A renormalized lower bound for a spin-½ chain with XXZ and X terms

Each site n ∈ ℤ has a spin ½, with Pauli matrices Xₙ, Yₙ, Zₙ, and

H = Σₙ [XₙXₙ₊₁Zₙ₊₂ + 0.25 Xₙ].

Bound the ground-state energy per site, e, by consistent marginals that a matrix-product tensor compresses.

Bounds are rounded outwards (lower ones down, upper ones up). Gaps come from the printed numbers.

Take the matrix-product state with A(↑) = [[−3, 2], [−2, −2]] and A(↓) = [[5, 1], [−1, 1]]. On the entries 11, 12, 22 of a symmetric M, its transfer map M → ΣAMAᵀ is [[34, −2, 5], [1, 6, −3], [5, 6, 5]], with leading eigenvalue 34.82. Contracting with the left and right fixed points [[0.854, −0.014], [−0.014, 0.146]] and [[0.854, 0.014], [0.014, 0.146]] (shown rounded) gives ⟨XₙXₙ₊₁Zₙ₊₂⟩ = −0.44954 and ⟨Xₙ⟩ = −0.78910, so e ≤ −0.6468. Bond dimension χ = 48 gives e ≤ −0.67579. The best product state found has −0.59312, which puts the correlation energy at about 0.08267. Gaps to −0.67579, in brackets below, are fractions of that.

Minimizing the energy over density matrices of a window whose left and right marginals agree gives e ≥ −1.031 on 3 sites (430%), −0.793 on 4 (142%), −0.698 on 5 (27%), −0.689 on 6 (16%) and −0.687 on 7 (14%), the last in 3 s.

Beyond six sites, keep only ω = (1⊗W⊗1)ρ(1⊗W⊗1)ᵀ, of side 4χ², where W sends the inner spins to the product of their matrices: ↑↑ → [[5, −10], [10, 0]], ↑↓ → [[−17, −1], [−8, −4]], ↓↑ → [[−17, 8], [1, −4]], ↓↓ → [[24, 6], [−6, 0]], and so on. If R and L multiply in one more spin's matrix on the right and on the left, the next length's ω′ ⪰ 0 has tr_right ω′ = (1⊗R)ω(1⊗R)ᵀ and tr_left ω′ = (L⊗1)ω(L⊗1)ᵀ. The true state meets all these conditions whatever the tensor, so each entry below is a lower bound on e. A column ends when it stalls, closes the gap or grows costly.

sites | side of ρ | the tensor above | a χ = 3 tensor with energy −0.6740 | a χ = 4 tensor with energy −0.6747
8 | 256 | −0.6853 (12%), 0.2 s | −0.6809 (6.2%), 0.8 s | −0.6786 (3.4%), 3 s
12 | 4096 | −0.6852 (11%), 0.4 s | −0.6796 (4.6%), 2 s | −0.6771 (1.6%), 14 s
16 | 65536 | not run | −0.67941 (4.4%), 4 s | −0.6769 (1.3%), 27 s
24 | 2²⁴ | not run | −0.6794 (4.4%), 5 s | −0.6769 (1.3%), 55 s

Compression leaves a gap of 0.00111 at best in this table, 10 times smaller than the 0.01121 of seven full sites. A random χ = 2 tensor gives −0.688 (15%) on 12 sites. Altogether −0.6769 ≤ e ≤ −0.67579. The lower bound comes from the table's entry for 24 sites and χ = 4, and the upper from the state with χ = 48, by separate certificates that are not printed.

uncertified mean | optimum on 24 sites, χ = 4 | a trial state of large χ
XₙXₙ₊₁Zₙ₊₂ | −0.4890 | −0.4852
Xₙ | −0.7514 | −0.7624